Consistent marginals for the quantum Ashkin–Teller chain

Each cell n ∈ ℤ has two spins ½, with Pauli matrices (Xₙ, Yₙ, Zₙ) and (X′ₙ, Y′ₙ, Z′ₙ), and

H = Σₙ [−XₙXₙ₊₁ − X′ₙX′ₙ₊₁ − Zₙ − Z′ₙ + 0.5 (XₙX′ₙXₙ₊₁X′ₙ₊₁ + ZₙZ′ₙ)].

Bound the ground-state energy per cell, e, by requiring a cluster's density matrix to look translation invariant.

Gaps and percentages come from the printed, rounded numbers, unless stated otherwise.

On the consecutive sites 1, 1′, 2, 2′, 3 (written 1…3), sharing each term equally among its copies gives

K = −(1/2) (X₁X₂ + X₂X₃ + Z′₁ + Z′₂) − X′₁X′₂ − (1/3) (Z₁ + Z₂ + Z₃) + (1/2) X₁X′₁X₂X′₂ + (1/4) (Z₁Z′₁ + Z₂Z′₂),

whose translates add up to H. The sectors of K begin at −2.3644 for even parity of the number of steps down from all spins up and −2.244 for odd. So e ≥ −2.3644 (bounds are verified and rounded outwards). Averaged over translations, the true state has the same reduced density matrix (marginal) on sites 1, 1′, 2 and on 2, 2′, 3, and minimizing ⟨K⟩ under that condition raises the bound to −2.3208. To see what matters, each row below requires one more operator to have the same mean on all its copies in the cluster. Each was picked for its gain and simplicity, from up to 13 tried at that step.

operator | copies' means in the previous optimal density matrix | e ≥ | part of the full gain so far | lost if only this row is dropped (from unrounded values)
Zₙ | 0.86, 0.62, 0.69 | −2.3321 | 74% | 60%
XₙXₙ₊₁ | 0.54, 0.67 | −2.3234 | 94% | 21%
ZₙZ′ₙZₙ₊₁ | 0.410, 0.374 | −2.3209 | 99.8% | 6%

The multipliers of these conditions add terms that cancel between translates. Rounded, they give the certificate

K′ = −0.95 X₁X₂ − 0.05 X₂X₃ − X′₁X′₂ − 0.4 Z₁ − 0.6 Z₂ − 0.5 Z′₁ − 0.5 Z′₂ + 0.5 X₁X′₁X₂X′₂ + 0.25 Z₁Z′₁ + 0.25 Z₂Z′₂ + 0.15 Z₁Z′₁Z₂ − 0.15 Z₂Z′₂Z₃.

The sectors of K′ begin at −2.32155 for even parity and −2.296 for odd. So e ≥ −2.3216. The last row's −2.3209 uses the multipliers before rounding, and the full −2.3208 uses all the conditions, in separate certificates.

On sites 1…3′, equal shares give −2.3003, and equal marginals on 1…2′ and on 2…3′ give −2.2731.

operator | copies' means in the previous optimal density matrix | e ≥ | part of the full gain so far | lost if only this row is dropped (from unrounded values)
ZₙZ′ₙ | 0.44, 0.26, 0.44 | −2.2790 | 78% | 50%
XₙX′ₙYₙ₊₁Y′ₙ₊₁ | 0.065, 0.144 | −2.2763 | 88% | 3%
YₙY′ₙXₙ₊₁X′ₙ₊₁ | 0.144, 0.067 | −2.2739 | 97% | 1%
XₙZ′ₙXₙ₊₁ | 0.532, 0.528 | −2.2739 | 97% | 3%
ZₙX′ₙX′ₙ₊₁ | 0.536, 0.528 | −2.2731 | 100% | 3%

Rounded, the multipliers of these conditions give

K″ = −0.5 X₁X₂ − 0.5 X₂X₃ − 0.5 X′₁X′₂ − 0.5 X′₂X′₃ − 0.35 Z₁ − 0.3 Z₂ − 0.35 Z₃ − 0.35 Z′₁ − 0.3 Z′₂ − 0.35 Z′₃ + 0.25 X₁X′₁X₂X′₂ + 0.25 X₂X′₂X₃X′₃ + 0.3 Z₁Z′₁ + 0.2 Z₃Z′₃ − 0.05 X₁X′₁Y₂Y′₂ + 0.05 X₂X′₂Y₃Y′₃ − 0.15 Y₁Y′₁X₂X′₂ + 0.15 Y₂Y′₂X₃X′₃ + 0.2 X₁Z′₁X₂ − 0.2 X₂Z′₂X₃ + 0.2 Z₁X′₁X′₂ − 0.2 Z₂X′₂X′₃.

The sectors of K″ begin at −2.27362 for even parity and −2.258 for odd. So e ≥ −2.2737. The last row's −2.2731 uses the multipliers before rounding, in a separate certificate.

Matrix-product states of bond dimension χ give e ≤ −2.171 (χ = 2), −2.193 (χ = 4), −2.195 (χ = 8) and −2.196 (χ = 16 to 32). The best product state found has −2.1005, so the correlation energy is about 0.0955. The table's three lower bounds impose no condition, equal means for the terms of H, and equal marginals. The gap from the third to −2.196 is given relative to the correlation energy.

best cluster tried of each length | states | no condition | terms of H | marginals | gap | time
1…2′ | 16 | −2.373 | −2.373 | −2.373 | 185% | 0.02 s
1…3 | 32 | −2.3644 | −2.3232 | −2.3208 | 131% | 0.03 s
1…3′ | 64 | −2.3003 | −2.2731 | −2.2731 | 81% | 0.05 s
1…4 | 128 | −2.303 | −2.257 | −2.252 | 59% | 0.1 s
1…4′ | 256 | −2.271 | −2.240 | −2.240 | 46% | 0.8 s

Hence −2.240 ≤ e ≤ −2.196. The lower bound comes from the marginals on sites 1…4′, by a separate certificate that is not printed. On sites 1…4′, operators outside H add nothing to the digits of −2.240.

uncertified mean | optimum on 5 spins | on 8 | trial state
XₙXₙ₊₁ | 0.659 | 0.639 | 0.622
X′ₙX′ₙ₊₁ | 0.690 | 0.639 | 0.621
Zₙ | 0.659 | 0.639 | 0.621
Z′ₙ | 0.690 | 0.639 | 0.622
XₙX′ₙXₙ₊₁X′ₙ₊₁ | 0.378 | 0.316 | 0.290
ZₙZ′ₙ | 0.378 | 0.316 | 0.289
ZₙZ′ₙZₙ₊₁ | 0.378 | 0.288 | 0.236

The optimum has entropy under 0.01 bits on sites 1…3 but 1.26 on 1, 1′, 2, a drop that no translation-invariant state can have. On 1…4′ the drop is 1.3 bits.

With coefficient g on O = ZₙZ′ₙ, equal marginals within sites 1…4 and freshly optimized trial states with χ ≤ 16 give:

g | e ≥ | e ≤ | product state | gap | ⟨O⟩ at the optimum | in the trial state
0.25 | −2.353 | −2.292 | −2.186 | 58% | 0.479 | 0.487
0.5 | −2.252 | −2.196 | −2.1005 | 59% | 0.331 | 0.289
0.75 | −2.187 | −2.142 | −2.031 | 41% | 0.190 | 0.148
1 | −2.155 | −2.119 | −2.000 | 30% | 0.068 | 0.033
1.5 | −2.178 | −2.155 | −2.062 | 25% | −0.174 | −0.173